Anisotropic chiral Rabi model: which of two sectors lies lower

A doublet (σz = ±1, σ₊ = σ₋† = |↑⟩⟨↓|) couples to untruncated oscillators a and b. In units of a's quantum,
H = a†a + 2b†b + 2.5σz + 1.5(aσ₊ + a†σ₋) + 0.8(b†σ₊ + bσ₋).
E₁ is the lowest energy among the states that H connects to |0,0,↓⟩ (no quanta in a, none in b), and E₂ the same for |0,0,↑⟩. Enclose E₂ − E₁.

Bounds, which may include a small safety margin, are rounded outwards (lower ones down, upper ones up), and pivots are rounded down. Gaps come from the printed numbers.

First sector. aσ₊ annihilates |0,0,↓⟩, and b†σ₊ and a†σ₋ alternately generate |0,0,↓⟩, |0,1,↑⟩, |1,1,↓⟩, |1,2,↑⟩, |2,2,↓⟩, …. In this chain d(n) = ⟨n|H|n⟩ and β(n) = ⟨n−1|H|n⟩², counting sites from 0.
|j,j,↓⟩: d(2j) = j + 2j − 2.5 = 3j − 2.5, β(2j) = 2.25j.
|j,j+1,↑⟩: d(2j+1) = j + 2(j+1) + 2.5 = 3j + 4.5, β(2j+1) = 0.64(j+1).
Thus d = −2.5, 4.5, 0.5, 7.5, 3.5, 10.5, 6.5, 13.5, … and β = 0, 0.64, 2.25, 1.28, 4.5, 1.92, 6.75, 2.56, ….

Second sector. bσ₋ annihilates |0,0,↑⟩, and a†σ₋ and b†σ₊ alternately generate |0,0,↑⟩, |1,0,↓⟩, |1,1,↑⟩, |2,1,↓⟩, |2,2,↑⟩, ….
|j,j,↑⟩: d(2j) = j + 2j + 2.5 = 3j + 2.5, β(2j) = 0.64j.
|j+1,j,↓⟩: d(2j+1) = (j+1) + 2j − 2.5 = 3j − 1.5, β(2j+1) = 2.25(j+1).
Thus d = 2.5, −1.5, 5.5, 1.5, 8.5, 4.5, 11.5, 7.5, … and β = 0, 2.25, 0.64, 4.5, 1.28, 6.75, 1.92, 9, ….

In the first sector, ψ = (50, −6, 3) has Σψ² = 2545 and Σdψ² = −6250 + 162 + 4.5 = −6083.5, and the links subtract 2(300√0.64 + 18√2.25) ≥ 534, so ⟨H⟩ ≤ (−6083.5 − 534)/2545 ≤ −2.6. For any weight q > 0, a link can lower the energy by at most qψ(n)² + (β/q)ψ(n−1)², by a completed square. So H ≥ diag R, with R(n) = d(n) − q(n) − β(n+1)/q(n+1) and q(0) = 0. In the second sector, q(2j) = 2.5j and q(2j+1) = 1.5(j+1) give
R(2j) = 3j + 2.5 − 2.5j − 1.5 = 0.5j + 1,
R(2j+1) = 3j − 1.5 − 1.5(j+1) − 0.256 = 1.5j − 3.256.
Beyond site 3, R(n) ≥ R(5) = −0.256 ≥ x = −2.093, so there the pivots of H − x, eliminated inwards by p(n) = d(n) − x − β(n+1)/p(n+1), are at least q(n). From q(4) = 5, rounding down:
p(3): 3.593 − 1.28/5 → 3.337
p(2): 7.593 − 4.5/3.337 → 6.244
p(1): 0.593 − 0.64/6.244 → 0.49
p(0): 4.593 − 2.25/0.49 → 0.001
All are positive, so E₂ ≥ −2.093 > −2.6 ≥ E₁.

Conversely, for E₂, ψ = (16, −50, 6, −4) has Σψ² = 2808 and Σdψ² = 640 − 3750 + 198 + 24 = −2888, and the links subtract 2(800√2.25 + 300√0.64 + 24√4.5) ≥ 2981.8, so ⟨H⟩ ≤ (−2888 − 2981.8)/2808 ≤ −2.09. For E₁, q(2j) = 2.5j and q(2j+1) = 2.5(j+1) give
R(2j) = 3j − 2.5 − 2.5j − 0.256 = 0.5j − 2.756,
R(2j+1) = 3j + 4.5 − 2.5(j+1) − 0.9 = 0.5j + 1.1.
Beyond site 3, R(n) ≥ R(4) = −1.756 ≥ x = −2.602, and from q(4) = 5:
p(3): 10.102 − 4.5/5 → 9.202
p(2): 3.102 − 1.28/9.202 → 2.962
p(1): 7.102 − 2.25/2.962 → 6.342
p(0): 0.102 − 0.64/6.342 → 0.001
Hence 0.507 ≤ E₂ − E₁ ≤ −2.09 + 2.602 = 0.512.

With more digits, and the two gaps' sum relative to the splitting of about 0.509:
last site kept | E₁ | E₂ | both gaps/splitting | decided | time
1 | [−2.604, −2.590] | [−2.24, −1.99] | 0.52 | yes | 6 ms
2 | [−2.6015, −2.6003] | [−2.095, −2.076] | 0.040 | yes | 7 ms
3 | [−2.600927, −2.600877] | [−2.0925, −2.0910] | 0.0030 | yes | 8 ms
4 | [−2.6009187, −2.6009167] | [−2.09179, −2.09168] | 2.2e-4 | yes | 8 ms
5 | [−2.600917876, −2.600917794] | [−2.0917545, −2.0917513] | 6.4e-6 | yes | 8 ms
So 0.5091632 ≤ E₂ − E₁ ≤ 0.5091666 from the last row, against 1 without the coupling. The last row's upper states have ⟨a†a⟩ ≈ 0.00407, ⟨b†b⟩ ≈ 0.0197 and ⟨σz⟩ ≈ −0.969, against ⟨a†a⟩ ≈ 0.911, ⟨b†b⟩ ≈ 0.0199 and ⟨σz⟩ ≈ −0.782 (uncertified).

With the couplings scaled by λ:
λ | E₂ − E₁
0.25 | [0.965, 0.966]
0.5 | [0.864, 0.865]
0.75 | [0.708, 0.709]
1 | [0.509, 0.510]
1.25 | [0.280, 0.281]
1.5 | [0.0358, 0.0359]
2 | [−0.442, −0.441]
Both levels are continuous in λ, so they cross between λ = 1.5 and 2.